A moment hierarchy for spins 1 on a 17-site fragment of the simple cubic lattice

All 17 sites have spin s = 1. H = Σ J Sᵢ·Sⱼ over 26 bonds:
J = 1 on 1–2, 1–7, 2–3, 2–8, 3–9, 4–5, 4–7, 4–13, 5–6, 5–8, 6–9, 6–14, 7–8, 7–10, 7–15, 8–9, 8–11, 8–16, 9–12, 9–17, 10–11, 11–12, 13–15, 14–17, 15–16, 16–17
It has 1.3×10⁸ states and 8 site symmetries. Enclose its ground-state energy E₀.

Bounds are rounded outwards (lower ones down, upper ones up). Gaps and percentages come from the printed bounds.

Luttinger–Tisza. As a matrix, J + diag(μ) ⪰ 0 for μ = 2 on {1,3,10,12,13,14}, 3 on {2,4,5,6,11,15,16,17}, 5 on {7,9} and 6 on {8}. Then H + ½Σ μSᵢ² is a sum of squares, and E₀ ≥ −½Σ μ s(s+1) = −½(6×2×2 + 8×3×2 + 2×5×2 + 6×2) ≥ −52.000. With s² instead, unentangled states have ⟨H⟩ ≥ −26.000.

Or split H into solvable pieces and their symmetry images, and add up the minima. S(A) sums the spins on the sites A:
  S₇·S(1,4,8,10,15) ≥ −1×(5 + 1) = −6; likewise S₉·S(3,6,8,12,17)
  S₂·S(1,3,8) ≥ −1×(3 + 1) = −4; likewise S₁₁·S(8,10,12)
  S₅·S(4,6,8) ≥ −1×(3 + 1) = −4; likewise S₁₆·S(8,15,17)
  S₁₃·S(4,15) ≥ −1×(2 + 1) = −3; likewise S₁₄·S(6,17)
So E₀ ≥ −2×6 − 2×4 − 2×4 − 2×3 = −34. Luttinger–Tisza's optimum would make S₇·S(1,4,8,10,15) ≈ −10.0, below its minimum.

Singlets on 2–3, 4–13, 5–6, 7–15, 8–16, 9–12, 10–11, 14–17 give E₀ ≤ −8×2 = −16.

Matrix-product states of spin 1 keeping 10, 30, 100 and 300 multiplets (8 s) certify E₀ ≤ −31.381, −31.755, −31.809 and −31.811. From below, minimize ⟨H⟩ over moments that obey ⟨O†O⟩ ≥ 0 for O in a growing span of operators, and two commutator conditions that any ground state meets. Quadratics are Sᵢ·Sⱼ, Sᵢ×Sⱼ and the symmetric traceless tensors SᵢᵃSⱼᵇ (also with i = j). Gaps are relative to the best trial energy, −31.811:
  the identity and the 17 spins, which is Luttinger–Tisza with the best μ (39 moments, <0.1 s): E₀ ≥ −52.000, gap 63%
  + quadratics on the 26 bonds (336 moments, 0.1 s): E₀ ≥ −32.879, gap 3.4%
  + quadratics on 71 pairs within distance 2 (1154 moments, 0.9 s): E₀ ≥ −32.137, gap 1.0%
  + quadratics on all 136 pairs (1732 moments, 5 s): E₀ ≥ −32.032, gap 0.69%
  + ⟨[H, Sᵢ·Sⱼ×Sₖ]⟩ = 0 (1732 moments, 4 s): E₀ ≥ −32.025, gap 0.67%
  + ⟨[O†, [H, O]]⟩ ≥ 0 (1732 moments, 10 s): E₀ ≥ −31.984, gap 0.54%
So −1.8815 ≤ E₀/17 ≤ −1.8712. Entanglement gains at least −26 + 31.811 = 5.811, and the enclosure's width, 0.173, is 3.0% of that.

The quadratics gain 19.968 in reaching −32.032. That bound falls to −33.398 (7% of the gain lost) without Sᵢ·Sⱼ, falls to −38.824 (34% of the gain lost) without Sᵢ×Sⱼ and barely changes without the tensors.

Uncertified mean ⟨Sᵢ·Sⱼ⟩ in the last relaxation (trial state in brackets), for 42 of the 136 pairs:
  distance 1: −1.375 (−1.367) on 4 pairs like 1–2, −1.207 (−1.199) on 4 pairs like 1–7, −1.073 (−1.075) on 2 pairs like 2–8, −1.264 (−1.255) on 4 pairs like 4–5, −1.115 (−1.117) on 4 pairs like 4–7, −1.395 (−1.377) on 4 pairs like 4–13, −1.143 (−1.133) on 2 pairs like 5–8
  distance 2: 0.940 (0.945) on 2 pairs like 1–3
  distance 3: −0.879 (−0.897) on 8 pairs like 1–5
  distance 4: 0.763 (0.787) on 8 pairs like 1–6
The pieces' gap of 6.9% arises as the trial state's unrounded correlations give S₇·S(1,4,8,10,15) ≈ −5.70 against −6, S₂·S(1,3,8) ≈ −3.81 against −4, S₅·S(4,6,8) ≈ −3.64 against −4 and S₁₃·S(4,15) ≈ −2.76 against −3.

With ⟨H⟩ at most the trial energy, quadratics and commutators certify that in any ground state ⟨Sᵢ·Sⱼ⟩, averaged over the 2 pairs like 2–8, is in [−1.16, −0.942], out of [−2, 1]. Likewise 1.5 ≤ S(S+1) ≤ 3.5, so the total spin is 1. As no loop is frustrated, Lieb–Mattis agrees.